A bulk exciton with Rashba coupling in both bands

In effective atomic units, H = ½p² + ½(σ_xp_y − σ_yp_x) + 0.2(τ_xp_y − τ_yp_x) − 1/r describes the relative motion at zero total momentum, with Pauli matrices σ and τ for the two carriers and no exchange. Enclose E, the lowest level with J_z = L_z + (σ_z + τ_z)/2 = 0, odd parity under x → −x combined with σ_xτ_x and odd parity in z, in the 3D continuum.

Bounds are rounded outwards (lower ones down, upper ones up), and each ε up to which W ≥ 0 is proved is rounded down. Gaps and percentages come from the printed numbers.

The mirror parity makes the two helicities opposite, so the couplings subtract. Without the attraction, H₀ has in this sector the lowest band ½p² − √((0.3p_y)² + (0.3p_x)²). Its minimum is at |p| = 0.3, where the energy is E₀ = −0.3²/2 = −0.045. Below, a label (m, spin) stands for its normalized projection on the mirror sector.

Absorbing the coupling into a matrix gauge field costs at most (0.49 + 0.49)/2, so the diamagnetic inequality in z > 0 gives E ≥ −0.125 − 0.49 = −0.615. Giving 0.31p² to the attraction puts its lowest level in this sector, n = 2, at −0.125/0.62. Then the band of H₀ − 0.31p² starts at −0.3²/0.76 = −9/76. Together, E ≥ −0.3201. From above, the trial function r e^(−λr) with nℓ, m, spin = 2p, 0, ↑↓ has ⟨H⟩ = 0.5λ² − 0.5λ, and λ = 0.5 gives E ≤ −0.125.

To prove E ≥ ε, show that H − ε has no negative eigenvalue. For a share t of the kinetic energy, write H − ε = [t(p² + λ²)/2 − 1/r] + W. The bracket is diagonal in the Sturmians, which are Coulomb functions with the common exponent λ and ⟨1/r⟩ = 1. Its entries are tλn − 1, with n = radial nodes + ℓ + 1, so only the first few are negative. If W ≥ 0, then W ≥ WP(PWP)⁻¹PW for any projector P (Aronszajn), and with P on a few Sturmians that leaves a finite matrix. For one function φ, with w = ⟨s, Wφ⟩ on each Sturmian s, the determinant changes sign, so that one negative eigenvalue is lifted, if ⟨φ, Wφ⟩ + Σw²/(tλn − 1) < 0. Sturmians left out of a table have w = 0.

Take t = 0.56, λ = 0.7 and ε = −0.24. Then the band of H₀ − 0.28p² starts at −0.3²/0.88 = −9/88. That is at least ε + tλ²/2 = −0.1028, so W ≥ 0. For the single Sturmian φ with nℓ, m, spin = 2p, 0, ↑↓,
  Wφ = [0.616/r − 0.005 + ½(σ_xp_y − σ_yp_x) + 0.2(τ_xp_y − τ_yp_x)]φ.
The table has each operator's element between s and φ at λ = 1. By scaling, w is their sum with the weights −0.005/0.7 ≈ −0.0071429, 0.5 and 0.2, plus 0.616 for s = φ.
s (nℓ, m, spin) | overlap | σ_xp_y − σ_yp_x | τ_xp_y − τ_yp_x | w | tλn − 1 | w²/(tλn − 1)
2p, 0, ↑↓ | 2 | 0 | 0 | 0.6017 | −0.216 | −1.676
3p, 0, ↑↓ | −1 | 0 | 0 | 0.007143 | 0.176 | 2.9e-4
3d, 1, ↓↓ | 0 | −√2 | √2 | −0.4243 | 0.176 | 1.023
The last column and ⟨φ, Wφ⟩ = 0.6017 add up to −0.051 < 0. That lifts the bracket's only negative entry, so E ≥ −0.24.

A mixture φ = Σ c·s does better, at t = 0.48, λ = 0.7 and ε = −0.207. Then the band of H₀ − 0.24p² starts at −0.3²/1.04 = −9/104. That covers ε + tλ²/2 = −0.0894. With ⟨X⟩ for ⟨s, Xφ⟩ at λ = 0.7,
  w = ⟨s, Wφ⟩ = 0.364·n·c − 0.038⟨1⟩ + 0.5⟨σ_xp_y − σ_yp_x⟩ + 0.2⟨τ_xp_y − τ_yp_x⟩.
s (nℓ, m, spin) | c | ⟨1⟩ | ⟨σ_xp_y − σ_yp_x⟩ | ⟨τ_xp_y − τ_yp_x⟩ | w | tλn − 1 | w²/(tλn − 1)
2p, 0, ↑↓ | 20 | 58.57 | −12.73 | 12.73 | 8.515 | −0.328 | −221.1
3p, 0, ↑↓ | −1 | −32.857 | 0 | 0 | 0.1566 | 0.008 | 3.065
3d, 1, ↓↓ | 9 | 38.571 | −28.284 | 28.284 | −0.1229 | 0.008 | 1.888
4p, 0, ↑↓ | 0 | 2.259 | 4.025 | −4.025 | 1.122 | 0.344 | 3.660
4d, 1, ↓↓ | 0 | −15.75 | 1.732 | −1.732 | 1.118 | 0.344 | 3.634
4f, 0, ↑↓ | 0 | 0 | −12.075 | 12.075 | −3.623 | 0.344 | 38.16
Here Σ cw = 169.0 and the last column sums to −170.7. Their total is negative, so E ≥ −0.207.

Now P takes all Sturmians with n ≤ N. The upper bound is Rayleigh–Ritz's in the same shells, with its own λ, and both are checked in interval arithmetic.
N | functions | λ | t | lower | upper | gap/binding | seconds, given λ
2 | 1 | 0.7 | 0.56 | −0.240 | −0.125 | 0.77 | 0.008
3 | 3 | 0.65 | 0.52 | −0.205 | −0.1853 | 0.13 | 0.007
4 | 6 | 0.65 | 0.5 | −0.1964 | −0.1929 | 0.023 | 0.007
6 | 15 | 0.65 | 0.497 | −0.194870 | −0.194814 | 3.7e-4 | 0.01
8 | 28 | 0.65 | 0.497 | −0.19485049 | −0.19484985 | 4.3e-6 | 0.01
11 | 55 | 0.65 | 0.49 | −0.19485029238 | −0.19485029183 | 3.7e-9 | 0.01
The binding energy obeys 0.14985029183 ≤ E₀ − E ≤ 0.14985029238, and relative gaps use its lower end. The earlier lower bounds fall short of the best upper one by 280% (diamagnetic inequality), 84% (shared kinetic energy), 30% (one-function projection) and 8.1% (mixture).

Perturbation theory from −1/8 adds −0.09 (ℓ = 2) at second order. Its total, −0.2150, is below the best lower bound by 13% of the binding energy.

Keeping only the lowest angular momenta, at N = 6 and the same λ, with t searched afresh:
max ℓ | its weight in ψ at N = 11 (uncertified) | lower | upper
1 | 0.6238 | −0.240 | −0.124
2 | 0.3198 | −0.2042 | −0.1861
3 | 0.0470 | −0.1962 | −0.1932
4 | 0.0084 | −0.19500 | −0.19465

At N = 6 and λ = 0.65, a small t leaves more Sturmians with tλn < 1, and a large t makes W ≥ 0 fail sooner:
t | 1/(tλ) | W ≥ 0 is proved up to ε = | lower
0.05 | 30.8 | −0.0580 | none found
0.1 | 15.4 | −0.0712 | none found
0.3 | 5.13 | −0.1277 | −0.19505
0.497 | 3.10 | −0.1945 | −0.194870
0.74 | 2.08 | −0.3295 | −0.330

The best Ritz function's moments (uncertified), with the first trial's in brackets, are ⟨1/r⟩ ≈ 0.269 (0.250), ⟨r⟩ ≈ 4.60 (5.00), ⟨σ_xp_y − σ_yp_x⟩ ≈ −0.403 (0), ⟨τ_xp_y − τ_yp_x⟩ ≈ 0.403 (0) and ⟨σ·τ⟩ ≈ −1.69 (−3.00).

Other levels, bounded the same way:
sector | level | lower | upper | level − E ≥ | ≤
J_z = 0, even mirror parity, even in z | 1 | −0.88872 | −0.88871 | −0.69387 | −0.69385
J_z = 0, odd mirror parity, even in z | 1 | −0.58370 | −0.58369 | −0.38885 | −0.38883
J_z = 1, even in z | 1 | −0.78888 | −0.78887 | −0.59403 | −0.59401

Varying a factor on the coupling:
factor | E₀ | binding at least | at most
0.3 | −0.00405 | 0.12869 | 0.12871
0.7 | −0.02205 | 0.14031 | 0.14032
1 | −0.045 | 0.14985 | 0.14986
1.4 | −0.0882 | 0.16138 | 0.16141